Lowest level of an undecomino with free and repulsive walls

· A B C D
· · E F ·
G H I J ·
K · · · ·

In the union of these 11 unit squares, a particle has the energy ∫|∇ψ|² + ∮αψ², so that ∂ψ/∂n + αψ = 0 on the boundary. Here α = 0.5 along the top of GH; and α = 0 (free, or Neumann) on every other wall. Bound the lowest eigenvalue λ, in the continuum. Where is the coarse lower bound's slack?

Bounds are rounded outwards (lower ones down, upper ones up). Gaps come from the printed bounds.

A constant ψ gives λ ≤ (0.5×2)/11 = 1/11. Along a straight run of squares, the energy per unit probability is at least the lowest level of an interval with the same length and end coefficients.

direction | runs | length | α at the ends | level ≥
along x | ABCD, GHIJ | 4 | 0, 0 | 0
along x | EF | 2 | 0, 0 | 0
along x | K | 1 | 0, 0 | 0
along y | A, D | 1 | 0, 0 | 0
along y | BEI, CFJ | 3 | 0, 0 | 0
along y | GK | 2 | 0, 0.5 | 0.1850
along y | H | 1 | 0, 0.5 | 0.4267

No square's two runs are cheaper than A's, so slicing gives only λ ≥ 0.

From above, try a piecewise bilinear ψ with these corner values:

 · 18 18 18 19 19
 · 19 18 17 18 19
 6  7 13 16 17  ·
 8  9 12 15 16  ·
 9  9  ·  ·  ·  ·

Summed over A to K, ∫|∇ψ|² = (4 + 4 + 12 + 4 + 76 + 12 + 30 + 132 + 60 + 12 + 4)/6 = 175/3 and ∫ψ² = (11992 + 11344 + 11670 + 12658 + 9250 + 10410 + 2040 + 3846 + 7086 + 9222 + 2758)/36 = 23069/9. The integral of ψ² is 436/3 where α = 0.5. So λ ≤ 1179/23069 ≤ 0.05111.

Hersch's method gives each shared edge its own number p, and adds p∫ψ² over that edge to the energy on one side and −p∫ψ² on the other, which changes nothing in total. Each square then separates into intervals with these Robin coefficients at their ends (α at walls), and λ is at least the lowest square's level. The table gives each interval's two coefficients and its ground state, with rounded constants and coordinates measured within the square, and adds up the exact levels, each rounded down.

square | x ends: ground state | y ends: ground state | level ≥
A | (0, 0.043): cos(0.206x) | (0, 0): 1 | 0.0423
B | (−0.043, −0.008): cosh(0.227(1−x) − 0.035) | (0.097, 0): cos(0.307(1−y)) | −0.0516 + 0.0939 = 0.0423
C | (0.008, −0.043): cosh(0.189x + 0.042) | (0.081, 0): cos(0.281(1−y)) | −0.0358 + 0.0788 = 0.0430
D | (0.043, 0): cos(0.206(1−x)) | (0, 0): 1 | 0.0423
E | (0, −0.06): cosh(0.247x) | (0.227, −0.097): cos(0.322y − 0.61) | −0.0613 + 0.1034 = 0.0421
F | (0.06, 0): cos(0.243(1−x)) | (0.071, −0.081): cosh(0.126y + 0.64) | 0.0588 − 0.0159 = 0.0429
G | (0, −0.301): cosh(0.578x) | (−0.043, 0.5): cos(0.614y + 0.070) | −0.3338 + 0.3766 = 0.0428
H | (0.301, −0.507): cosh(0.620x + 0.53) | (0, 0.5): cos(0.653y) | −0.3844 + 0.4267 = 0.0423
I | (0.507, −0.12): cos(0.537x − 0.76) | (0, −0.227): cosh(0.495y) | 0.2882 − 0.2453 = 0.0429
J | (0.12, 0): cos(0.340(1−x)) | (0, −0.071): cosh(0.270y) | 0.1153 − 0.0728 = 0.0425
K | (0, 0): 1 | (0, 0.043): cos(0.206y) | 0.0423

Hence λ ≥ 0.0421, set by E. Subdividing tightens this. Each row below uses the optimal p on its grid for the lower bound, and Rayleigh–Ritz with piecewise biquadratic functions for the upper one. Graded parts grow as 1:3:5:… from both ends.

parts per side | numbers p | functions | lower | upper | gap/upper | time
1 | 12 | 65 | 0.0426 | 0.0464 | 8.2% | 7 ms
2 equal | 68 | 217 | 0.0441 | 0.0458 | 3.7% | 20 ms
4 graded | 312 | 785 | 0.04507 | 0.04554 | 1.0% | 30 ms
8 graded | 1328 | 2977 | 0.04536 | 0.04550 | 0.31% | 80 ms
16 graded | 5472 | 11585 | 0.045451 | 0.045484 | 0.073% | 0.5 s

With undivided squares, the best p makes all 11 levels equal, and their Lagrange multipliers act as probabilities. On the best trial state the 11 inequalities have a total slack of 0.045484 − 0.0426 ≈ 0.0029. The shares, uncertified, are:

square | multiplier | trial probability | slack
D | 13.8% | 13.8% | 0.8%
A | 13.5% | 13.2% | 1.7%
C | 13.0% | 13.0% | 0.6%
B | 12.8% | 12.6% | 1.2%
F | 11.4% | 11.4% | 1.0%
E | 10.5% | 10.3% | 33.0%
J | 10.1% | 10.0% | 0.3%
I | 7.5% | 7.6% | 21.4%
H | 3.4% | 3.6% | 36.6%
K | 2.2% | 2.5% | 1.7%
G | 1.8% | 2.0% | 1.7%